The transverse-field Ising model on a 10-site fragment of the square lattice, at Γ = 0.5

With Pauli matrices on 10 sites, H = C − Γ Σ Xᵢ and C = Σ J ZᵢZⱼ over 12 bonds:
J = 2 on 1–3, 2–3, 4–7
J = 1 on 3–4, 4–5, 5–8, 6–7, 6–9, 7–8, 7–10, 9–10
J = −1 on 3–6
Bound the lowest energy E₀.

Bounds are rounded outwards (lower ones down, upper ones up), and the values g(b) are rounded down before they are summed. Errors come from the printed bounds.

C is least, −13, in 4 configurations, such as {3,5,7,9} down, which frustrates 3–6. So −13 − 10×0.5 = −18 ≤ E₀ ≤ −13. Give each site half of its bonds' energy, of size at most ½Σ|J|. Xᵢ anticommutes with that, so E₀ ≥ −6×√(0.5² + 1²) − √(0.5² + 1.5²) − √(0.5² + 2²) − √(0.5² + 2.5²) − √(0.5² + 3²) ≥ −15.942. That ignores frustration. Sharing out only 0.6C, and bounding the rest by C's minimum, E₀ ≥ −0.4×13 − 6×√(0.5² + 0.6²) − √(0.5² + 0.9²) − √(0.5² + 1.2²) − √(0.5² + 1.5²) − √(0.5² + 1.8²) ≥ −15.666.

No off-diagonal element is positive, so E₀ ≥ min Hψ/ψ over configurations, for any ψ > 0 (Barta). Take ψ = r^(C/2) with r = 0.613. If flipping site i raises C by 2bᵢ, then Hψ/ψ = Σ g(bᵢ) with g(b) = −b/2 − 0.5×0.613ᵇ, which is at least −3.027 at b = 6, −2.544 at 5, −2.071 at 4, −1.616 at 3, −1.188 at 2, −0.807 at 1, −0.5 at 0, −0.316 at −1, −0.331 at −2, −0.671 at −3, −1.542 at −4, −3.277 at −5, −6.424 at −6. The worst configuration at each value of C:
C | configurations | down spins of the worst | Hψ/ψ
−13 | 4 | {3,5,7,9} | g(5) + 2g(4) + 6g(2) + g(1) ≥ −14.621
−11 | 6 | {3,5,6,7,9} | g(6) + g(4) + g(3) + 5g(2) + g(0) + g(−1) ≥ −13.47
−9 | 38 | {3,5,7} | g(5) + 2g(4) + 4g(2) + g(0) + g(−1) + g(−2) ≥ −12.585
−7 | 38 | {1,2,4,8} | g(6) + g(4) + 4g(2) + g(1) + g(−1) + 2g(−2) ≥ −11.635
−5 | 126 | {1,2,3,5,7,9} | g(5) + g(4) + 4g(2) + g(1) + 2g(−2) + g(−4) ≥ −12.378
−3 | 120 | {1,2,5,9} | g(4) + 4g(2) + g(1) + 2g(0) + g(−2) + g(−5) ≥ −12.238
−1 | 180 | {1,2,3,5,7} | g(5) + g(4) + 2g(2) + g(0) + g(−1) + 3g(−2) + g(−4) ≥ −10.342
1 | 180 | {5,6,7,9} | g(3) + 4g(2) + g(0) + 2g(−2) + g(−3) + g(−6) ≥ −14.625
3 | 120 | {1…5,7,9} | 3g(2) + 2g(1) + g(0) + 2g(−2) + g(−4) + g(−6) ≥ −14.306
5 | 126 | {1,2,3,4,8} | 3g(2) + g(1) + 4g(−2) + g(−3) + g(−6) ≥ −12.79
7 | 38 | {1…5,7,8,9} | 2g(2) + g(1) + g(−1) + 4g(−2) + g(−4) + g(−6) ≥ −12.789
9 | 38 | {1,2,3,4} | g(2) + g(0) + g(−1) + 5g(−2) + g(−3) + g(−6) ≥ −10.754
11 | 6 | {6} | g(1) + g(0) + 5g(−2) + g(−3) + g(−4) + g(−6) ≥ −11.599
13 | 4 | {} | g(−1) + 6g(−2) + 2g(−4) + g(−5) ≥ −8.663
So Barta's bound is E₀ ≥ −14.625.

The eigenvector certifies −13.60568 ≤ E₀ ≤ −13.60567. It has mean X ≈ 0.25, and weight ≈ 0.84 on the 4 minima of C. Optimized Barta and Rayleigh bounds, with sizes counted after symmetry, and errors from that upper end relative to the 0.60567 that it gains below −13:
  log ψ ∝ C (1 parameter): −14.619 (167%) and −13.363 (40%)
  a weight per bond (11 parameters): −14.082 (79%) and −13.478 (21%)
  + ZᵢZⱼ at distance 2 (25 parameters, 0.1 s): −13.676 (12%) and −13.575 (5.1%)
  + all ZᵢZⱼ (37 parameters): −13.654 (8.0%) and −13.582 (3.9%)
  + any function of each bᵢ (45 parameters, 0.2 s): −13.632 (4.3%) and −13.593 (2.1%)
Minimizing ⟨H⟩ subject only to ⟨O†O⟩ ≥ 0 needs no enumeration. It gives −14.213 (100%; 120 moments) with O spanned by 1 and single Paulis, −13.822 (36%; 231 moments) with bond ZZ too and −13.617 (1.9%; 1224 moments, 0.6 s) with all bond strings.

The two simple lower bounds at other fields, each retuned, with wC shared out among the sites and the rest bounded by C's minimum:
Γ | w | anticommutation ≥ | r | Barta ≥ | E₀ ≤
0.25 | 0.3 | −14.34 | 0.535 | −13.62 | −13.14
1 | 1 | −18.38 | 0.705 | −17.37 | −15.53
3 | 1 | −34.09 | 0.8553 | −33.32 | −31.79
10 | 1 | −101.36 | 0.9515 | −101.03 | −100.52